Order of two Bloch levels at L in a face-centred cubic lattice with space group Fm3̄m

A particle in the infinite continuum has H = −∇² + V, with

V = −3 C₁
C₁ = cos 3x cos y cos z + cyclic

Lengths are in units of a/2π and energies of (2πħ/a)²/2m, for a cube of side a. Reciprocal vectors G = (h, j, l) have integer entries that are all even or all odd, and |G|² = h² + j² + l².

At Bloch vector k = (1/2, 1/2, 1/2), sector A is even under (x, y, z) → (z, y, x) and (−x, −z, −y). Sector B is even under (z, y, x), and odd under (−x, −z, −y). Bound their lowest levels, E_A and E_B, and Δ = E_B − E_A. “+ cyclic” adds the two images, under x → y → z → x, of all the terms before it in its sum.

Bounds are rounded outwards (lower ones down, upper ones up), and each term in a sum's upper bound is rounded up. Percentages and bounds on Δ come from the printed numbers.

Term by term, V ≥ v = −(3×3) = −9.

Sector A has symmetrized waves of kinetic energy 0.75, 2.75, 4.75, …, of which seven are needed.

function | kinetic energy t | mean square
f₁ = cos(x/2 + y/2 + z/2) | 0.75 | 1/2
f₂ = cos(5x/2 + y/2 + z/2) + cyclic | 6.75 | 3/2
f₃ = cos(5x/2 − 3y/2 + z/2) + cos(5x/2 + y/2 − 3z/2) + cyclic | 8.75 | 3
f₄ = cos(5x/2 − 3y/2 − 3z/2) + cyclic | 10.75 | 3/2
f₅ = cos(7x/2 − y/2 − z/2) + cyclic | 12.75 | 3/2
f₆ = cos(7x/2 + 3y/2 − z/2) + cos(7x/2 − y/2 + 3z/2) + cyclic | 14.75 | 3
f₇ = cos(7x/2 + 3y/2 + 3z/2) + cyclic | 16.75 | 3/2

C₁f₁ = (1/8) f₂ + (1/8) f₃ + (1/8) f₄ + (1/8) f₅ + (1/8) f₆ + (1/8) f₇
Vf₁ = −0.375 f₂ − 0.375 f₃ − 0.375 f₄ − 0.375 f₅ − 0.375 f₆ − 0.375 f₇

So f₁ has energy θ = 0.75, and squared couplings (after normalization) w₂ = 0.375²×3 = 0.421875, w₃ = 0.375²×6 = 0.84375, w₄ = 0.375²×3 = 0.421875, w₅ = 0.375²×3 = 0.421875, w₆ = 0.375²×6 = 0.84375 and w₇ = 0.375²×3 = 0.421875. W = V − v is nonnegative with mean 9 in f₁, so Cauchy–Schwarz gives W ≥ |Wf₁⟩⟨Wf₁|/⟨f₁, Wf₁⟩ (Aronszajn). This rank-one term lifts the lowest level of −∇² + v from −8.25 to at least E, for any E between that and the next level, −6.25, at which Σ w/(t + v − E) ≤ 9²/(E + 8.25) − 9. At E = −6.26 the left side is 0.421875/4.01 + 0.84375/6.01 + 0.421875/8.01 + 0.421875/10.01 + 0.84375/12.01 + 0.421875/14.01 ≤ 0.106 + 0.141 + 0.053 + 0.043 + 0.071 + 0.031 = 0.445 and the right is at least 31.703, so E_A ≥ −6.26. V averages −0.75 in f₃, so f₁ + u f₃ has energy (0.75 − 4.5 u + 48 u²)/(1 + 6 u²), and u = 0.051 gives E_A ≤ 0.64.

Sector B starts at t = 0.75, 2.75, 4.75, …, of which seven are needed.

function | t | mean square
g₁ = sin(x/2 + y/2 + z/2) | 0.75 | 1/2
g₂ = sin(5x/2 + y/2 + z/2) + cyclic | 6.75 | 3/2
g₃ = sin(5x/2 − 3y/2 + z/2) + sin(5x/2 + y/2 − 3z/2) + cyclic | 8.75 | 3
g₄ = sin(5x/2 − 3y/2 − 3z/2) + cyclic | 10.75 | 3/2
g₅ = sin(7x/2 − y/2 − z/2) + cyclic | 12.75 | 3/2
g₆ = sin(7x/2 + 3y/2 − z/2) + sin(7x/2 − y/2 + 3z/2) + cyclic | 14.75 | 3
g₇ = sin(7x/2 + 3y/2 + 3z/2) + cyclic | 16.75 | 3/2

C₁g₁ = −(1/8) g₂ − (1/8) g₃ − (1/8) g₄ + (1/8) g₅ + (1/8) g₆ + (1/8) g₇
Vg₁ = 0.375 g₂ + 0.375 g₃ + 0.375 g₄ − 0.375 g₅ − 0.375 g₆ − 0.375 g₇

Here θ = 0.75, and w₂ = 0.375²×3 = 0.421875, w₃ = 0.375²×6 = 0.84375, w₄ = 0.375²×3 = 0.421875, w₅ = 0.375²×3 = 0.421875, w₆ = 0.375²×6 = 0.84375 and w₇ = 0.375²×3 = 0.421875. Now W has mean 9, and E = −6.26 lies between −8.25 and −6.25. The sum is 0.421875/4.01 + 0.84375/6.01 + 0.421875/8.01 + 0.421875/10.01 + 0.84375/12.01 + 0.421875/14.01 ≤ 0.106 + 0.141 + 0.053 + 0.043 + 0.071 + 0.031 = 0.445, against 9²/1.99 − 9 ≥ 31.703, so E_B ≥ −6.26. V averages 0.75 in g₃, so g₁ + u g₃ has energy (0.75 + 4.5 u + 57 u²)/(1 + 6 u²), and u = −0.042 gives E_B ≤ 0.66.

So far −6.9 ≤ Δ ≤ 6.92, which leaves the order open. Now let P project on a sector's n functions of least kinetic energy, listed above or not. Ritz's upper bound ignores the rest. Schur's lower bound keeps the couplings to them, but lowers V to −9 among them. Aronszajn's lowers W = V + 9 ≥ 0 to WP(PWP)⁻¹PW, and also bounds the second level, which Temple's inequality needs.

sector | n | Ritz (upper) | Schur | Aronszajn | Temple | (upper − best lower)/splitting | time
A | 1 | 0.75 | −6.26 | −6.26 | no bound | 2718% | 5 ms
A | 3 | 0.75 | −2.69 | −2.46 | no bound | 1244% | 5 ms
A | 7 | 0.46 | −0.18 | −0.09 | −4.19 | 213% | 6 ms
A | 16 | 0.227 | 0.185 | 0.189 | −0.333 | 15% | 6 ms
A | 39 | 0.19892 | 0.19790 | 0.19794 | 0.16724 | 0.38% | 10 ms
A | 86 | 0.1980697 | 0.1980671 | 0.1980671 | 0.1979114 | 0.0010% | 22 ms
B | 1 | 0.75 | −6.26 | −6.26 | no bound | 2718% | 5 ms
B | 3 | 0.75 | −2.60 | −2.42 | no bound | 1229% | 4 ms
B | 7 | 0.56 | 0.25 | 0.27 | −0.34 | 112% | 5 ms
B | 16 | 0.4592 | 0.4542 | 0.4543 | 0.4122 | 1.9% | 6 ms
B | 39 | 0.45612 | 0.45598 | 0.45598 | 0.45381 | 0.054% | 9 ms
B | 86 | 0.45600990 | 0.45600972 | 0.45600972 | 0.45600353 | 7.0×10⁻⁵% | 21 ms

Hence 0.25794002 ≤ Δ ≤ 0.25794280, and A is lower. Among all the levels at this k (uncertified), E_A is band 1 and E_B is band 2.

First-order perturbation theory gives Δ = 0, missing the splitting. Second order gives 0.75 − 0.421875/6 − 0.84375/8 − 0.421875/10 − 0.421875/12 − 0.84375/14 − 0.421875/16 ≈ 0.410 for A, which is provably too high, by about 82% of |Δ|. For B it gives 0.75 − 0.421875/6 − 0.84375/8 − 0.421875/10 − 0.421875/12 − 0.84375/14 − 0.421875/16 ≈ 0.410, which is provably too low, by about 18% of |Δ|.

Against E_A ≈ 0.198, at n = 7 the Ritz value, 0.456, is 0.258 too high and the Schur bound, −0.171, is 0.369 too low. The omitted part of the state has mean kinetic energy 15 and mean potential −2.2 (uncertified), where the bound assumes −9. Giving every omitted function the least of their kinetic energies, 12.75, makes the Schur bound −0.554, which multiplies its error by 2.0.